Ground-state bootstrap of a soft mode with three components

On the whole of ℝ³, with ħ = 1, H = ½(p_x² + p_y² + p_z²) + V and
  V = −2(x² + y² + z²) − (x² + y² + z²)² + 0.5(x² + y² + z²)³ + 2(xy + yz + xz) + 3x².
Bound the ground energy E₀ on both sides.

Bounds, including derived ones, are rounded outwards (lower ones down, upper ones up). Widths and growth factors come from the printed numbers.

Expanded, V = 0.5x⁶ + 1.5x⁴y² + 1.5x⁴z² + 1.5x²y⁴ + 3x²y²z² + 1.5x²z⁴ + 0.5y⁶ + 1.5y⁴z² + 1.5y²z⁴ + 0.5z⁶ − x⁴ − 2x²y² − 2x²z² − y⁴ − 2y²z² − z⁴ + x² + 2xy + 2xz − 2y² + 2yz − 2z². The ground state is invariant under (x, y, z) → (−x, −y, −z) and (y, z) → (z, y). The partial derivatives of V are
  V_x = 3x⁵ + 6x³y² + 6x³z² + 3xy⁴ + 6xy²z² + 3xz⁴ − 4x³ − 4xy² − 4xz² + 2x + 2y + 2z
  V_y = 3x⁴y + 6x²y³ + 6x²yz² + 3y⁵ + 6y³z² + 3yz⁴ − 4x²y − 4y³ − 4yz² + 2x − 4y + 2z
  V_z = 3x⁴z + 6x²y²z + 6x²z³ + 3y⁴z + 6y²z³ + 3z⁵ − 4x²z − 4y²z − 4z³ + 2x + 2y − 4z
Stationarity, ⟨[H, O]⟩ = 0, gives
  O = xp_x: ⟨p_x²⟩ = 3⟨x⁶⟩ + 6⟨x⁴y²⟩ + 6⟨x⁴z²⟩ + 3⟨x²y⁴⟩ + 6⟨x²y²z²⟩ + 3⟨x²z⁴⟩ − 4⟨x⁴⟩ − 4⟨x²y²⟩ − 4⟨x²z²⟩ + 2⟨x²⟩ + 2⟨xy⟩ + 2⟨xz⟩
  O = yp_y: ⟨p_y²⟩ = 3⟨x⁴y²⟩ + 6⟨x²y⁴⟩ + 6⟨x²y²z²⟩ + 3⟨y⁶⟩ + 6⟨y⁴z²⟩ + 3⟨y²z⁴⟩ − 4⟨x²y²⟩ − 4⟨y⁴⟩ − 4⟨y²z²⟩ + 2⟨xy⟩ − 4⟨y²⟩ + 2⟨yz⟩
  O = xp_y − yp_x: 2⟨x²⟩ − 6⟨xy⟩ + 2⟨xz⟩ − 2⟨y²⟩ − 2⟨yz⟩ = 0
  O = xp_z − zp_x: 2⟨x²⟩ + 2⟨xy⟩ − 6⟨xz⟩ − 2⟨yz⟩ − 2⟨z²⟩ = 0
So E₀ = ⟨ε⟩, with ε = 2x⁶ + 6x⁴y² + 6x⁴z² + 6x²y⁴ + 12x²y²z² + 6x²z⁴ + 2y⁶ + 6y⁴z² + 6y²z⁴ + 2z⁶ − 3x⁴ − 6x²y² − 6x²z² − 3y⁴ − 6y²z² − 3z⁴ + 2x² + 4xy + 4xz − 4y² + 4yz − 4z².

Every state has ⟨O†O⟩ ≥ 0, and the ground state also has ⟨O†[H, O]⟩ ≥ 0, as O cannot lower its energy.

Give weight 1 to x, y and z and weight 3 to each momentum. Both conditions, for all O up to a total weight, and stationarity, for products of two such O, form a semidefinite program in the moments. Its least and greatest ⟨H⟩ bound E₀, and its duals are checked exactly. The width between the bounds is relative to the zero-point energy, E₀ − min V ≈ 4.95.

constraints | free moments | lower | upper | width | seconds
⟨V⟩ with position moments only | 29 | −6.1182 | none | — | 0.02
weight 3, without ⟨O†[H, O]⟩ ≥ 0 | 28 | −1.65 | none | — | 0.06
weight 3 (23 operators) | 37 | −1.65 | 0.98 | 0.53 | 0.1
weight 4 (47 operators) | 88 | −1.28 | −0.54 | 0.15 | 0.5
weight 5 (86 operators) | 165 | −1.197 | −0.96 | 0.048 | 3
weight 6 (150 operators) | 269 | −1.17065 | −1.082 | 0.018 | 32

Trial states give E₀ ≤ −0.69 (Hartree product) and E₀ ≤ −1.16999 (24 oscillator states a variable). The bootstrap's upper bound passes the first at weight 5.

With constraints left out at weight 4, each bound's distance from the opposite end of the best interval, [−1.17065, −1.16999], grows by the factor in brackets:

restriction | lower | upper
momenta appear in no product | −1.37 (×1.8) | 0.85 (×3.2)
no O above weight 3 mixes variables | −1.48 (×2.8) | 0.98 (×3.4)
no O above weight 3 mixes three variables | −1.29 (×1.1) | −0.40 (×1.2)
⟨O†O⟩ only without momenta | −5.53 (×40) | 0.81 (×3.1)
no O of weight 4 acts on x | −1.39 (×2.0) | 0.95 (×3.4)

The same constraints bound other means. The further columns are uncertified.

mean of | certified at weight 4 | a loose optimum at weight 3, without ⟨O†[H, O]⟩ ≥ 0 | Hartree product state
x² | [0.186, 0.258] | 0.1847 | 0.18
y² | [0.54, 0.83] | 0.90 | 0.73
xy | [−0.112, −0.029] | −0.037 | 0 within 10⁻⁴
yz | [−0.56, −0.19] | −0.64 | −0.52
x⁴ | [0.099, 0.192] | 0.09857 | 0.087
p_x² | [1.22, 1.48] | 1.48 | 1.43

The loose optimum has ⟨x⁴⟩/⟨x²⟩² = 2.89, while the true ratio is in [1.4, 5.6]. The covariance of x and y is in [−0.112, −0.029], so they are anticorrelated. The variance of y is at least 0.54, so the dipole sum rule makes its polarizability at least 4 × 0.54² ≥ 1.166.